Bounds on the width of the lowest band of a planar rotor in the potential 2 cos φ + cos 2φ − cos 6φ

A planar rotor has H = (n − g)² + V in units of its rotational constant, with V = 2 cos φ + cos 2φ − cos 6φ and n = −i d/dφ on functions of period 2π. A flux of g quanta threads its ring. Bound the width of the lowest band, Δ, which is the ground energy at g = ½ minus that at g = 0.

Bounds, including derived ones, are rounded outwards (lower ones down, upper ones up). The relative width of Δ's interval comes from the printed numbers.

Gauging g away makes ψ periodic at g = 0 and antiperiodic at g = ½. Let E₀ be the lowest periodic level, and E₊ and E₋ the lowest even and odd antiperiodic ones, so that Δ = min(E₊, E₋) − E₀. In z = cos φ, V = −32z⁶ + 48z⁴ − 16z² + 2z. Each of these states has the sign of a known function G, so μₜ = ∫zᵗ Gψ dφ are moments of a positive measure (Handy and Bessis). Write (H − E)Gh = GR, with primes for d/dz. Then ∫GRψ = 0 for h = zᵗ is their recursion, and their Hankel minors are nonnegative.
For E₀, with G = 1 and μ₀ = 1:
  R = (z² − 1)h″ + zh′ + (−32z⁶ + 48z⁴ − 16z² + 2z − E)h
  −32μₜ₊₆ + 48μₜ₊₄ − 16μₜ₊₂ + 2μₜ₊₁ + [t² − E]μₜ − t(t − 1)μₜ₋₂ = 0
  μ₆ = (−E + 2μ₁ − 16μ₂ + 48μ₄)/32
  μ₇ = (μ₁ − Eμ₁ + 2μ₂ − 16μ₃ + 48μ₅)/32
  μ₈ = (−4 − 3E + 6μ₁ − 40μ₂ − 2Eμ₂ + 4μ₃ + 112μ₄)/64
  μ₄μ₆ − μ₅² = (−Eμ₄ + 2μ₁μ₄ − 16μ₂μ₄ + 48μ₄² − 32μ₅²)/32 ≥ 0
For E₊, with G = cos(φ/2) and μ₀ = 1:
  R = (z² − 1)h″ + (2z − 1)h′ + (−32z⁶ + 48z⁴ − 16z² + 2z + 0.25 − E)h
  −32μₜ₊₆ + 48μₜ₊₄ − 16μₜ₊₂ + 2μₜ₊₁ + [0.25(2t + 1)² − E]μₜ − tμₜ₋₁ − t(t − 1)μₜ₋₂ = 0
  μ₆ = (1 − 4E + 8μ₁ − 64μ₂ + 192μ₄)/128
  μ₇ = (−4 + 9μ₁ − 4Eμ₁ + 8μ₂ − 64μ₃ + 192μ₅)/128
  μ₈ = (−13 − 12E + 8μ₁ − 142μ₂ − 8Eμ₂ + 16μ₃ + 448μ₄)/256
  μ₄μ₆ − μ₅² = (μ₄ − 4Eμ₄ + 8μ₁μ₄ − 64μ₂μ₄ + 192μ₄² − 128μ₅²)/128 ≥ 0
For E₋, with G = sin(φ/2) and μ₀ = 1:
  R = (z² − 1)h″ + (2z + 1)h′ + (−32z⁶ + 48z⁴ − 16z² + 2z + 0.25 − E)h
  −32μₜ₊₆ + 48μₜ₊₄ − 16μₜ₊₂ + 2μₜ₊₁ + [0.25(2t + 1)² − E]μₜ + tμₜ₋₁ − t(t − 1)μₜ₋₂ = 0
  μ₆ = (1 − 4E + 8μ₁ − 64μ₂ + 192μ₄)/128
  μ₇ = (4 + 9μ₁ − 4Eμ₁ + 8μ₂ − 64μ₃ + 192μ₅)/128
  μ₈ = (−13 − 12E + 40μ₁ − 142μ₂ − 8Eμ₂ + 16μ₃ + 448μ₄)/256
  μ₄μ₆ − μ₅² = (μ₄ − 4Eμ₄ + 8μ₁μ₄ − 64μ₂μ₄ + 192μ₄² − 128μ₅²)/128 ≥ 0

An h with R > 0 contradicts this, and so excludes E. For G = 1 and E = −0.84,
  h = z⁸ + 60z⁷ − 100z⁶ − 74z⁵ + 150z⁴ − 7.6z³ − 49z² + 112z − 109.5
  h′ = 8z⁷ + 420z⁶ − 600z⁵ − 370z⁴ + 600z³ − 22.8z² − 98z + 112
  h″ = 56z⁶ + 2520z⁵ − 3000z⁴ − 1480z³ + 1800z² − 45.6z − 98
  R = −32z¹⁴ − 1920z¹³ + 3248z¹² + 5248z¹¹ − 9616z¹⁰ − 4266.8z⁹ + 10552.84z⁸ + 25.6z⁷ − 5136z⁶ + 1365.44z⁵ + 1038.8z⁴ − 484.784z³ − 61.16z² + 32.68z + 6.02
R is positive for −1 < z < 1, with minimum 0.17 at z ≈ 0.558. Here h < 0, so the local energy E + R/h is below E, and E₀ < −0.84.
For G = sin(φ/2) and E = −0.92,
  h = z⁶ − 1.3z⁴ + 0.3z³ + 0.33z² − 0.49z + 1.04
  h′ = 6z⁵ − 5.2z³ + 0.9z² + 0.66z − 0.49
  h″ = 30z⁴ − 15.6z² + 1.8z + 0.66
  R = −32z¹² + 89.6z¹⁰ − 9.6z⁹ − 88.96z⁸ + 32.08z⁷ + 46.53z⁶ − 24.92z⁵ − 12.281z⁴ + 7.251z³ + 1.2461z² − 0.6133z + 0.0668
R is positive for −1 < z < 1. As h > 0 too, the local energy E + R/h exceeds E, and E₋ > −0.92 (Barta).
The table has the best bounds found as more moments are used, each with an exactly checked h. Diagonalization guides the search for E.

moments up to | E₀ | E₊ | E₋ | Δ | seconds
z⁶ | [−2.51, 3.34] | [−2.26, 3.59] | [−2.26, 3.60] | ≤ 6.1 | 0.1
z⁸ | [−2.08, 0.18] | [−0.89, 1.23] | [−1.94, 0.17] | ≤ 2.25 | 0.1
z¹⁰ | [−1.88, 0.15] | [−0.77, 1.00] | [−1.83, 0.16] | ≤ 2.04 | 0.2
z¹² | [−1.04, −0.53] | [−0.26, 0.53] | [−0.902, −0.78] | ≤ 0.26 | 0.2
z¹⁶ | [−0.891, −0.860] | [0.129, 0.151] | [−0.878, −0.849] | ≤ 0.042 | 0.2
z²⁰ | [−0.87571, −0.87545] | [0.13995, 0.14016] | [−0.86400, −0.86386] | [0.01145, 0.01185] | 0.3
z²⁴ | [−0.875583, −0.875568] | [0.140032, 0.140051] | [−0.8639288, −0.8639271] | [0.0116392, 0.0116559] | 0.5
z²⁸ | [−0.87557603, −0.87557584] | [0.14004162, 0.14004174] | [−0.86392810, −0.86392794] | [0.01164774, 0.01164809] | 0.9

The last interval for Δ has a width of 3.0×10⁻⁵ times its midpoint. At g = ½ the ground state is odd about φ = 0 in this gauge, and the first excitation energy lies in [1.00396956, 1.00396984].

The same method gives Δ as the moment of inertia is scaled, with V and the unit of energy kept.

factor | Δ
0.5 | [0.084622, 0.084715]
1 | [0.01164774, 0.01164809]
2 | [0.000858076, 0.000858089]
3 | [0.000127517, 0.000127569]